Density-matrix bounds for the ethynylperoxy radical (HCCOO) as O1–O2–C1 bends, (7e, 6o)

The model geometry is planar Cs, with these bond lengths in Å: O1–O2 1.32; C1–O2 1.31; C1–C2 1.21; C2–H 1.07. Angles: O2–C1–C2 180°, C1–C2–H 180°, O1–O2–C1 116°. From there the angle O1–O2–C1 is set to θ = 90°, 105°, 120°, 135°, 150°, 165° and 180°, the two arms turning rigidly in the molecular plane. At each point H is the Coulomb Hamiltonian of 7 electrons in the 6 natural orbitals of a ²A″ CASSCF/cc-pVDZ solution, with 11 inner orbitals (11 a′) kept full. This finite model is defined by its integrals in double precision, and its lower bounds say nothing about the continuum.

Orbitals at 120° (Cs labels; main atomic weights):
1 (a″): π(O1–O2, C1–O2); O2 2p 85%, O1 2p 10%
2 (a″): π(C1–C2); C2 2p 53%, C1 2p 45%
3 (a′): in-plane π(C1–C2); C1 2p 49%, C2 2p 49%
4 (a″): O1 2pπ
5 (a′): in-plane π*(C1–C2); C2 2p 50%, C1 2p 45%
6 (a″): π*(C1–C2); C1 2p 50%, C2 2p 45%

E(θ) is H's lowest doublet eigenvalue, in millihartree (mEh) from −225.816 hartree. The correlation energy will mean its depth below Φ, the high-spin determinant of these orbitals with most weight in that state. How do the lower bounds hold up along this path, and what do they prove about its shape?

Energy bounds are rounded outwards (lower ones down, upper ones up). The gaps and percentages that follow come from the printed numbers.

⟨H⟩ is linear in the one- and two-electron density matrices (the moments), so its minimum under conditions that every state obeys is a lower bound, here certified in interval arithmetic. The minimizing moments are called the optimum. With annihilators a, occupations n = a†a and their total N, ⟨B†B⟩ ≥ 0 for any linear combination B of monomials aa (D), a†a† (Q) or a†a (G). For aaa (T1) or a†aa (T2), the three-electron terms cancel in ⟨B†B + BB†⟩ ≥ 0. With S_z = S = 1/2, the sum rules are ⟨X(N↑ − 4)⟩ = ⟨X(N↓ − 3)⟩ = ⟨XS₊⟩ = 0 for X = 1 or a†a.

Full CI gives the trial state Ψ (²A″), which is numerically exact, so the gaps below are the lower bounds' own slack.
θ | natural occupations | weight of Φ | correlation energy | E ≤
90° | 2.00 1.94 1.94 1.00 0.06 0.06 | 0.94 | 70.9 | −40.612
105° | 2.00 1.94 1.94 1.00 0.06 0.06 | 0.94 | 70.8 | −71.300
120° | 2.00 1.94 1.94 1.00 0.06 0.06 | 0.94 | 71.0 | −71.185
135° | 2.00 1.94 1.94 1.00 0.06 0.06 | 0.94 | 71.4 | −51.598
150° | 2.00 1.94 1.94 1.00 0.06 0.06 | 0.94 | 71.7 | −22.018
165° | 2.00 1.94 1.94 1.00 0.06 0.06 | 0.94 | 71.2 | 6.084
180° | 2.00 1.94 1.94 1.00 0.06 0.06 | 0.94 | 70.5 | 18.261

Lower bounds, with each gap as a share of the correlation energy:
θ | DQ | DQG | DQG+T1 | DQG+T1+T2
90° | −231.9 (270%) | −43.01 (3.4%) | −42.278 (2.3%) | −41.230 (0.87%)
105° | −265.7 (275%) | −73.74 (3.4%) | −72.962 (2.3%) | −71.913 (0.87%)
120° | −267.3 (276%) | −73.67 (3.5%) | −72.844 (2.3%) | −71.789 (0.85%)
135° | −249.3 (277%) | −54.15 (3.6%) | −53.258 (2.3%) | −52.198 (0.84%)
150° | −221.2 (278%) | −24.62 (3.6%) | −23.679 (2.3%) | −22.612 (0.83%)
165° | −195 (282%) | 3.48 (3.7%) | 4.423 (2.3%) | 5.504 (0.81%)
180° | −184 (287%) | 15.68 (3.7%) | 16.579 (2.4%) | 17.688 (0.81%)
mean seconds | 0.1 | 0.2 | 0.5 | 2.7

Next is the DQG optimum, uncertified. An eigenvalue is the least value of a condition's mean square over B with coefficients of norm 1 (– if above −10⁻⁵).
θ | DQG gap | largest difference from Ψ's occupations | T1 eigenvalue | T2 eigenvalue | gap closed by T1
90° | 2.398 | 0.0052 | −0.0015 | −0.0029 | 31%
105° | 2.44 | 0.0054 | −0.0016 | −0.0031 | 32%
120° | 2.485 | 0.0055 | −0.0018 | −0.0032 | 33%
135° | 2.552 | 0.0056 | −0.0019 | −0.0033 | 35%
150° | 2.602 | 0.0056 | −0.0020 | −0.0034 | 36%
165° | 2.604 | 0.0055 | −0.0019 | −0.0033 | 36%
180° | 2.581 | 0.0054 | −0.0019 | −0.0033 | 35%

At 120°, Ψ has the leading weights |222100⟩ 0.942, |211111⟩ 0.021, |220120⟩ 0.018 (digits are occupations of that point's natural orbitals, in order). The DQG optimum violates T1, for example on orbitals 2 [π(C1–C2)], 3 [in-plane π(C1–C2)] and 5 [in-plane π*(C1–C2)]. Take B₁ = a₅↑a₃↓a₂↓ and B₂ = a₅↓a₃↓a₂↑ (braces are anticommutators).
rounded mean of | Ψ | DQG
{B₁†, B₁} = n₂↓n₃↓n₅↑ + (1−n₂↓)(1−n₃↓)(1−n₅↑) = 1 − n₂↓ − n₃↓ − n₅↑ + n₂↓n₃↓ + n₂↓n₅↑ + n₃↓n₅↑ | 0.00627 | 0.00610
{B₂†, B₂} = n₂↑n₃↓n₅↓ + (1−n₂↑)(1−n₃↓)(1−n₅↓) | 0.00154 | 0.00189
{B₁†, B₂} = [n₃↓ + (1−n₃↓)]a†₂↓a†₅↑a₅↓a₂↑ = a†₂↓a†₅↑a₅↓a₂↑ | 0.00307 | 0.00437
In the last column the cross term's size exceeds the Cauchy–Schwarz limit √(0.00610×0.00189) = 0.00340. For B = B₁ − 2B₂, ⟨B†B + BB†⟩ = 0.00610 + 4×0.00189 − 4×0.00437 = −0.00382, against 0.00015 in Ψ. Alone, this 2×2 block gains next to nothing.

That optimum also violates T2, for example on orbitals 2 [π(C1–C2)], 3 [in-plane π(C1–C2)] and 5 [in-plane π*(C1–C2)]. Take B₁ = a†₂↑a₅↑a₃↓ and B₂ = a†₂↓a₅↓a₃↓.
rounded mean of | Ψ | DQG
{B₁†, B₁} = (1−n₂↑)n₃↓n₅↑ + n₂↑(1−n₃↓)(1−n₅↑) = n₂↑ − n₂↑n₃↓ − n₂↑n₅↑ + n₃↓n₅↑ | 0.0070 | 0.0062
{B₂†, B₂} = (1−n₂↓)n₃↓n₅↓ + n₂↓(1−n₃↓)(1−n₅↓) | 0.0022 | 0.0020
{B₁†, B₂} = −[n₃↓ + (1−n₃↓)]a†₂↓a†₅↑a₅↓a₂↑ = −a†₂↓a†₅↑a₅↓a₂↑ | −0.0031 | −0.0044
In the last column the cross term's size exceeds the Cauchy–Schwarz limit √(0.0062×0.0020) = 0.0035. For B = B₁ + 2B₂, ⟨B†B + BB†⟩ = 0.0062 + 4×0.0020 − 4×0.0044 = −0.0034, against 0.0034 in Ψ. Alone, this 2×2 block gains next to nothing.

At 150°, Ψ has the leading weights |222100⟩ 0.941, |211111⟩ 0.020, |220120⟩ 0.018. The DQG optimum violates T1, for example on orbitals 2 [π(C1–C2)], 3 [in-plane π(C1–C2)] and 5 [in-plane π*(C1–C2)]. Take B₁ = a₅↑a₃↓a₂↓ and B₂ = a₅↓a₃↓a₂↑.
rounded mean of | Ψ | DQG
{B₁†, B₁} = n₂↓n₃↓n₅↑ + (1−n₂↓)(1−n₃↓)(1−n₅↑) = 1 − n₂↓ − n₃↓ − n₅↑ + n₂↓n₃↓ + n₂↓n₅↑ + n₃↓n₅↑ | 0.0059 | 0.0061
{B₂†, B₂} = n₂↑n₃↓n₅↓ + (1−n₂↑)(1−n₃↓)(1−n₅↓) | 0.0017 | 0.0020
{B₁†, B₂} = [n₃↓ + (1−n₃↓)]a†₂↓a†₅↑a₅↓a₂↑ = a†₂↓a†₅↑a₅↓a₂↑ | 0.0031 | 0.0043
In the last column the cross term's size exceeds the Cauchy–Schwarz limit √(0.0061×0.0020) = 0.0035. For B = B₁ − 2B₂, ⟨B†B + BB†⟩ = 0.0061 + 4×0.0020 − 4×0.0043 = −0.0031, against 0.0003 in Ψ. Alone, this 2×2 block gains next to nothing.

One point's lower bound and another's upper bound enclose E(180°) − E(105°), which the trial energies put at 89.561.
conditions | at least | at most | width over that
DQG | 15.68 − (−71.300) = 86.98 | 18.261 − (−73.74) = 92.001 | 5.6%
DQG+T1 | 16.579 − (−71.300) = 87.879 | 18.261 − (−72.962) = 91.223 | 3.7%
DQG+T1+T2 | 17.688 − (−71.300) = 88.988 | 18.261 − (−71.913) = 90.174 | 1.3%
Even the last rung cannot show that 105° is lower than 120°.